Exactly solvable pieces for the spin-2 Heisenberg model on the anisotropic triangular lattice, J = (1, 1/4)

Spins 2 sit on the infinite anisotropic triangular lattice. Its 2D cell has one site (A), and A(0,1) is A shifted by (0,1) cells. Each cell's three bonds form two symmetry classes:
class 1, J₁ = 1: A–A(0,1), A–A(1,−1) (making a connected net)
class 2, J₂ = 1/4: A–A(1,0) (making chains)
H = Σ J Sᵢ·Sⱼ counts each bond once, with ħ = 1. Bound the ground-state energy per site, e.

Decimal bounds are rounded outwards (lower ones down, upper ones up). Gaps and percentages come from the printed numbers.

Let cₖ be the mean of ⟨S·S⟩ over class k. The classes have 2 and 1 bonds per site, so e = 2c₁ + (1/4)c₂. An operator inequality on a small piece, averaged over its symmetry copies, constrains c₁ and c₂ in any state. Minimizing e under such constraints gives a lower bound. A piece's sites are numbered as listed, and a sum of spins shares its letter with its quantum number.

Single bonds allow −6 ≤ c₁, c₂ ≤ 4, so e ≥ −27/2, with the optimum c = (−6, −6).

Stars.
(a) On the four-arm star {A, A(0,1), A(0,−1), A(1,−1), A(−1,1)}, K = S₂+S₃+S₄+S₅ and T = S₁+K give S₁·K = (1/2)T(T+1) − (1/2)K(K+1) − 3, with minimum −18 at (K, T) = (8, 6) (next −16 at (7, 5), then −14 at (6, 4)). Its four bonds of class 1 give 4c₁ ≥ −18, which the last optimum's −24 violates.
(b) On the six-arm star {A, A(1,0), A(−1,0), A(0,1), A(0,−1), A(1,−1), A(−1,1)}, K = S₂+…+S₇ and T = S₁+K give S₁·K = (1/2)T(T+1) − (1/2)K(K+1) − 3, with minimum −26 at (K, T) = (12, 10) (next −24 at (11, 9), then −22 at (10, 8)). Its bonds 1–4, 1–5, 1–6, 1–7 (class 1) and 1–2, 1–3 (class 2) give 4c₁ + 2c₂ ≥ −26, which the last optimum's −36 violates.
By (a) and (b), e = (3/8)(4c₁) + (1/8)(4c₁ + 2c₂) ≥ −27/4 − 13/4 = −10, now at c = (−9/2, −4).

Simplices.
(c) On the triangle {A, A(1,0), A(0,1)}, T = S₁+S₂+S₃ gives S₁·S₂ + S₁·S₃ + S₂·S₃ = (1/2)T(T+1) − 9, with minimum −9 at T = 0 (next −8 at 1, then −6 at 2). Its bonds 1–3, 2–3 (class 1) and 1–2 (class 2) give 2c₁ + c₂ ≥ −9, which the last optimum's −13 violates.
By (a) and (c), e = (3/8)(4c₁) + (1/4)(2c₁ + c₂) ≥ −27/4 − 9/4 = −9, now at c = (−9/2, 0).

Complete multipartite pieces.
(d) On the square {A, A(1,0), A(0,1), A(1,−1)} (opposite corners first), K = S₁+S₂, L = S₃+S₄ and T = K+L give K·L = (1/2)T(T+1) − (1/2)L(L+1) − (1/2)K(K+1), with minimum −20 at (K, L, T) = (4, 4, 0) (next −19 at (4, 4, 1)). Its four bonds of class 1 give 4c₁ ≥ −20, which the last optimum's −18 satisfies.
They gain nothing, as c = (−9/2, 0) still satisfies both inequalities kept for these pieces. The other is 2c₁ + 2c₂ ≥ −20, from equal weights on the square {A, A(0,1), A(1,0), A(−1,1)} (opposite corners first).

Pieces with weighted inner bonds.
(e) On the bow tie {A, A(0,1), A(−1,1), A(0,−1), A(1,−1)}, K = S₂+S₃, L = S₄+S₅, M = K+L and T = S₁+M give 2S₁·M + S₄·S₅ + S₂·S₃ = T(T+1) − M(M+1) + (1/2)L(L+1) + (1/2)K(K+1) − 18, with minimum −28 at (K, L, M, T) = (3, 3, 6, 4), (3, 4, 7, 5) and (4, 4, 8, 6) (next −27 at (2, 3, 5, 3) and (2, 4, 6, 4)), up to swapping like groups of sites. Its bonds 1–2, 1–3, 1–4, 1–5 (class 1) and 2–3, 4–5 (class 2), counted with their weights, give 8c₁ + 2c₂ ≥ −28, which the last optimum's −36 violates.
By (a) and (e), e = (1/4)(4c₁) + (1/8)(8c₁ + 2c₂) ≥ −9/2 − 7/2 = −8, now at c = (−9/2, 4).

Trial states give upper bounds.
Put A up, reversing with each step along the second axis. Then 2 of 2 and 0 of 1 bonds are antiparallel, so c = (−4, 4) and e ≤ −7.
On each antiparallel bond, with i up and j down, now apply exp(−2iθ SˣᵢSʸⱼ), and write s = sin θ, u = cos θ. These gates commute, and a partner of spin S shortens a site's mean spin by u^(2S). Summing 2S over a site's partners gives m = 16. With g = uᵐ⁻¹, a gated bond's ⟨S·S⟩ is multiplied by gᵢgⱼ + s(gᵢ + gⱼ), and any other's by u^(2S) for each partner that its ends don't share:
  c₁ = −4u³⁰ − 8su¹⁵
  c₂ = 4u¹⁶
At s = 0.07, c ≈ (−4.2556, 3.8459) and e ≤ −7.5497.

Each row keeps the pieces above it, except in the last column. Gaps run from the exact fractions above to the −7.5497 of the gated state, relative to its magnitude.
pieces added | inequalities kept for these pieces (the strongest for each left side) | e ≥ | gap | e ≥ from these and single bonds
single bonds | 4 | −13.5000 | 79% | −13.5000
stars | 6 | −10.0000 | 32% | −10.0000
simplices | 1 | −9.0000 | 19% | −11.2500
complete multipartite pieces | 2 | −9.0000 | 19% | −11.2500
pieces with weighted inner bonds | 85 | −8.0000 | 6.0% | −8.0000
The last column also rests on:
  for simplices, e = (3/2)c₁ + (1/4)(2c₁ + c₂) ≥ −9 − 9/4 = −45/4
  for complete multipartite pieces, e = (7/16)(4c₁) + (1/8)(2c₁ + 2c₂) ≥ −35/4 − 5/2 = −45/4
  for pieces with weighted inner bonds, e = (1/4)(−c₂) + (1/4)(8c₁ + 2c₂) ≥ −1 − 7 = −8
Of the inequalities kept in all rows together, 88 aren't printed above, as no bound in the table needs them.

So −8.0000 ≤ e ≤ −7.5497. The gated state leaves slack 0.9776 in (a) and 1.6470 in (e). Multiplied by 1/4 and 1/8, that is 54% and 46% of the gap of 0.4503. With e ≤ −7.5497, single bonds and the lettered inequalities force −4.500 ≤ c₁ ≤ −4.049; c₂ ≥ 2.198. Separable pairs have c₁ ≥ −4, so there are entangled bonds in class 1.

Varying J₂ alone also uses:
  12c₁ + 4c₂ ≥ −42, from weights 3 (1–2, 1–3, 1–4, 1–5) and 2 (2–3, 4–5) on the bow tie {A, A(0,1), A(−1,1), A(0,−1), A(1,−1)}
  4c₁ + 4c₂ ≥ −24, from weights 1 (1–2, 1–3, 1–4, 1–5, 1–6, 1–7, 4–5, 6–7) on the 7-site piece {A, A(1,0), A(−1,0), A(0,1), A(−1,1), A(0,−1), A(1,−1)}
  16c₁ + 8c₂ ≥ −60, from weights 3 (1–2, 1–3, 1–4, 1–5, 1–6, 1–7) and 2 (2–3, 4–5, 6–7) on the three-triangle windmill {A, A(1,0), A(0,1), A(−1,0), A(−1,1), A(0,−1), A(1,−1)}
  16c₁ + 9c₂ ≥ −63, from weights 3 (1–2, 1–3, 1–4, 1–5, 1–6, 1–7, 6–7) and 2 (2–3, 4–5) on the three-triangle windmill {A, A(1,0), A(0,1), A(−1,0), A(−1,1), A(0,−1), A(1,−1)}
The bound is then a broken line:
J₂ | optimal c | e ≥
0 to 1/2 | (−9/2, 4) | −9 + 4J₂
1/2 to 2/3 | (−7/2, 0) | −7
2/3 to 1 | (−3, −3/2) | −6 − (3/2)J₂
1 to 9/8 | (−9/4, −3) | −9/2 − 3J₂
9/8 to 2 | (−9/7, −33/7) | −18/7 − (33/7)J₂